The Neumann gap of a polyomino of 25 squares

· A B C · · ·
· D E F · · ·
G H I J K · ·
L M N O P Q ·
R S · T U V W
· · · · X Y ·

With ∂ψ/∂n = 0 on the boundary of these 25 unit squares, the continuum −∇² has λ₁ = 0. Bound λ₂. How good are the upper bounds from its area and moments?

Bounds are rounded outwards (lower ones down, upper ones up). Widths and ratios come from the printed bounds.

Let m be the mean of ψ on a square. Over adjacent pairs, Σ(m − m′)² ≤ ∫|∇ψ|², and the variance within the squares is at most ∫|∇ψ|²/π². Adding the variances between and within them gives 1/λ₂ ≤ 1/a + 1/π², where a is the gap of the squares' graph Laplacian.

Dropping AD, BE, DH, EI, LM, MN, NO, OP, RS, TU, UV and XY leaves a tree. Join every pair of squares by its path. By Cauchy–Schwarz, 25/a is at most the largest total length of the paths through one link.

link | smaller side | sizes | each side's summed distances to it | total length
JK | KPQUVWXY | 8, 17 | 19, 42 | 8×17 + 17×19 + 8×42 = 795
IJ | GHILMNRS | 8, 17 | 16, 45 | 8×17 + 17×16 + 8×45 = 768
KP | PQUVWXY | 7, 18 | 12, 59 | 7×18 + 18×12 + 7×59 = 755
HI | GHLMRS | 6, 19 | 9, 63 | 6×19 + 19×9 + 6×63 = 663
FJ | ABCDEF | 6, 19 | 9, 54 | 6×19 + 19×9 + 6×54 = 609
PQ | QVWY | 4, 21 | 5, 80 | 4×21 + 21×5 + 4×80 = 509
QV | VWY | 3, 22 | 2, 101 | 3×22 + 22×2 + 3×101 = 413
GH | GLR | 3, 22 | 3, 85 | 3×22 + 22×3 + 3×85 = 387
CF | ABC | 3, 22 | 3, 76 | 3×22 + 22×3 + 3×76 = 360
GL | LR | 2, 23 | 1, 107 | 2×23 + 23×1 + 2×107 = 283
BC | AB | 2, 23 | 1, 98 | 2×23 + 23×1 + 2×98 = 265
HM | MS | 2, 23 | 1, 88 | 2×23 + 23×1 + 2×88 = 245
PU | UX | 2, 23 | 1, 86 | 2×23 + 23×1 + 2×86 = 241
EF | DE | 2, 23 | 1, 79 | 2×23 + 23×1 + 2×79 = 227
JO | OT | 2, 23 | 1, 66 | 2×23 + 23×1 + 2×66 = 201
LR | R | 1, 24 | 0, 130 | 24 + 130 = 154
VW | W | 1, 24 | 0, 124 | 24 + 124 = 148
VY | Y | 1, 24 | 0, 124 | 24 + 124 = 148
AB | A | 1, 24 | 0, 121 | 24 + 121 = 145
MS | S | 1, 24 | 0, 111 | 24 + 111 = 135
UX | X | 1, 24 | 0, 109 | 24 + 109 = 133
DE | D | 1, 24 | 0, 102 | 24 + 102 = 126
OT | T | 1, 24 | 0, 89 | 24 + 89 = 113
IN | N | 1, 24 | 0, 77 | 24 + 77 = 101

So a ≥ 5/159 and λ₂ ≥ 0.0313. The full Laplacian has the diagonal (2, 3, 2, 3, 4, 3, 2, 4, 4, 4, 2, 3, 4, 3, 4, 4, 2, 2, 2, 2, 4, 4, 1, 2, 2). With 0.136 taken off it, the pivots are 1.86, 2.33, 1.43, 2.17, 2.53, 1.38, 1.86, 2.60, 2.50, 2.14, 1.40, 2.15, 2.41, 1.24, 1.01, −0.281, 5.43, 3.93, 4.33, 1.65, 2.80, 2.68, 0.491, 1.38, 0.0092. Only P's is negative, so a > 0.136 and λ₂ ≥ 0.134. From above, try a bilinear ψ with these corner values:

  · −13 −12 −10 −10   ·   ·   ·
  · −12 −11  −9  −8   ·   ·   ·
−15 −13 −10  −6   0   6   ·   ·
−15 −14  −9  −2   6  12  18   ·
−16 −15 −11   4  11  17  21  24
−16 −15 −15  12  16  21  23  24
  ·   ·   ·   ·  21  22  23   ·

Summed from A to Y, ∫|∇ψ|² = (12 + 30 + 16 + 28 + 82 + 280 + 16 + 100 + 228 + 448 + 432 + 12 + 136 + 814 + 520 + 366 + 250 + 6 + 64 + 444 + 304 + 112 + 34 + 124 + 16)/6 = 2437/3, ∫ψ² = (5190 + 3984 + 3088 + 4774 + 2956 + 1324 + 7318 + 4810 + 1752 + 232 + 1512 + 8106 + 5470 + 1120 + 1072 + 4944 + 10528 + 8652 + 7084 + 4380 + 9658 + 15184 + 19060 + 14458 + 17830)/36 = 82243/18 and ∫ψ = −1/4. Without its mean, ψ gives λ₂ ≤ 0.178. On triangles of diameter h, Crouzeix–Raviart elements with Liu's correction, and conforming linear ones, give these lower and upper bounds:

h | edges | lower | upper | width/upper | time
1 | 164 | 0.146 | 0.179 | 18% | 10 ms
1/2 | 628 | 0.154 | 0.167 | 7.8% | 20 ms
1/4 | 2456 | 0.1581 | 0.1629 | 2.9% | 40 ms
1/8 | 9712 | 0.1594 | 0.1614 | 1.2% | 0.5 s (also bounding λ₃ to λ₆)

From the picture's lower left corner, the centroid is (31/10, 29/10), the variances of x and y are 889/300 and 673/300, and their covariance is −23/25. So 3x − 2y, less its mean, gives λ₂ ≤ 0.279, which is 1.7 times the table's 0.1614. The disc of equal area (Szegő–Weinberger) gives 1.8412²π/25 ≤ 0.427, or 2.6 times.